Sharing out the kinetic energy in He₂H₈¹¹⁺ as an eclipsed square dumbbell

Nucleus 1 (charge 2) is at (0,0,0.25); nucleus 2 (charge 2) is at (0,0,−0.25); nuclei 3–6 (charge 1) are at height z = 0.5, 0.35 from the z axis, at azimuths 0°, 90°, 180° and 270°; nuclei 7–10 (charge 1) are at height z = −0.5, 0.35 from the z axis, at azimuths 0°, 90°, 180° and 270°. They are held fixed. An electron in ℝ³, at distances r₁, …, r₁₀ from them, has H = −½Δ − 2/r₁ − 2/r₂ − 1/r₃ − … − 1/r₁₀ in atomic units. How well do fragments of fewer than 10 nuclei bound its ground energy E from below?

Bounds are rounded outwards (lower ones down, upper ones up). Gaps, and the percentages of them closed, come from the printed bounds.

The point group D₄h makes the sites within {1,2} and {3–10} equivalent. The distances are
site | to 1,2 | to 3–10
1 | 0.5 | 0.430 (×4), 0.828 (×4)
3 | 0.430, 0.828 | 0.495 (×2), 0.7, 1, 1.12 (×2), 1.22

If H is an average of Hamiltonians with charges on fewer sites, E is at least the average of their ground energies, since H's ground state is a trial state for each of these fragments. If each fragment's weight is shared among its images under D₄h, it's enough to match the total charges 4 on {1,2} and 8 on {3–10}. Single atoms do best with charge 12 each and the weights 1/3 and 2/3, which gives E ≥ −72. For more sites, a search with linear programs picks weights, and charges in steps of 0.5. Beyond pairs it skips some sets of sites, favouring the most spread out. Pairs are certified in spheroidal coordinates, larger fragments by Birman–Schwinger.

With nearest-neighbour pairs:
−½Δ − 4/r₁ − 8/r₃ (sites 0.430 apart) ≥ −41.63, weight 1
Its images average to H, so E ≥ −41.63.

With all pairs:
−½Δ − 6/r₁ − 6/r₇ (sites 0.828 apart) ≥ −26.15, weight 2/3
−½Δ − 6/r₃ − 6/r₉ (sites 1.22 apart) ≥ −23.08, weight 1/3
The charges add up: (2/3)(6) = 4 on {1,2}; (2/3)(6) + (1/3)(12) = 8 on {3–10}. So E ≥ −(2/3)(26.15) − (1/3)(23.08) ≥ −25.13.

With triples:
−½Δ − 4/r₁ − 3.5/r₇ − 3.5/r₉ (sites 0.828, 0.828, 0.7 apart) ≥ −18.32, weight 4/13
−½Δ − 4.5/r₁ − 4/r₇ − 4/r₉ ≥ −21.77, weight 8/13
−½Δ − 3.5/r₃ − 4/r₅ − 4.5/r₇ (sites 0.7, 1, 1.22 apart) ≥ −18.24, weight 1/13
The charges add up: (4/13)(4) + (8/13)(4.5) = 4 on {1,2}; (4/13)(7) + (8/13)(8) + (1/13)(12) = 8 on {3–10}. So E ≥ −(4/13)(18.32) − (8/13)(21.77) − (1/13)(18.24) ≥ −20.44.

With quadruples:
−½Δ − 3/r₁ − 3/r₂ − 3/r₃ − 3/r₉ (sites 0.5, 0.430, 0.828, 0.828, 0.430, 1.22 apart) ≥ −21.64, weight 1/3
−½Δ − 3/r₁ − 2.5/r₃ − 3/r₇ − 3.5/r₉ (sites 0.430, 0.828, 0.828, 1, 1.22, 0.7 apart) ≥ −18.61, weight 2/3
The charges add up: (1/3)(6) + (2/3)(3) = 4 on {1,2}; (1/3)(6) + (2/3)(9) = 8 on {3–10}. So E ≥ −(1/3)(21.64) − (2/3)(18.61) ≥ −19.62.

All 10 nuclei together, with 17 Sturmian shells each, give −18.7271 ≤ E ≤ −18.7226 in 3.5 s. Gaps are measured from −18.7226.
fragments | site sets tried | lower | gap/(−E) | previous gap closed | added time
atoms | 2 | −72 | 285% | – | –
nearest-neighbour pairs | 1 | −41.63 | 122% | 57% | 0.5 s
all pairs | 8 | −25.13 | 34% | 72% | 1.0 s
triples | 7 | −20.44 | 9.2% | 73% | 14 s
quadruples | 10 | −19.62 | 4.8% | 48% | 26 s

By weight, the chosen pairs are 0.959 apart, against 0.781 over all 45 pairs. Searching again without one pair and its equivalents takes −25.13 to −26.32 for {1,7} and −25.32 for {3,9}. The pair bound lets each fragment choose its own state, with these uncertified moments:
state | ⟨−½Δ⟩ | ⟨1/r⟩ at 1,2 | ⟨1/r⟩ at 3–10
{1,7}, charges 6, 6 | 15.9 | 3.50 | 3.50
{3,9}, charges 6, 6 | 17.3 | – | 3.36
all 10 | 5.5 | 2.73 | 1.66
On average they pay 16.4 of kinetic energy for 41.5 of attraction, where the real state pays 5.5 for 24.2.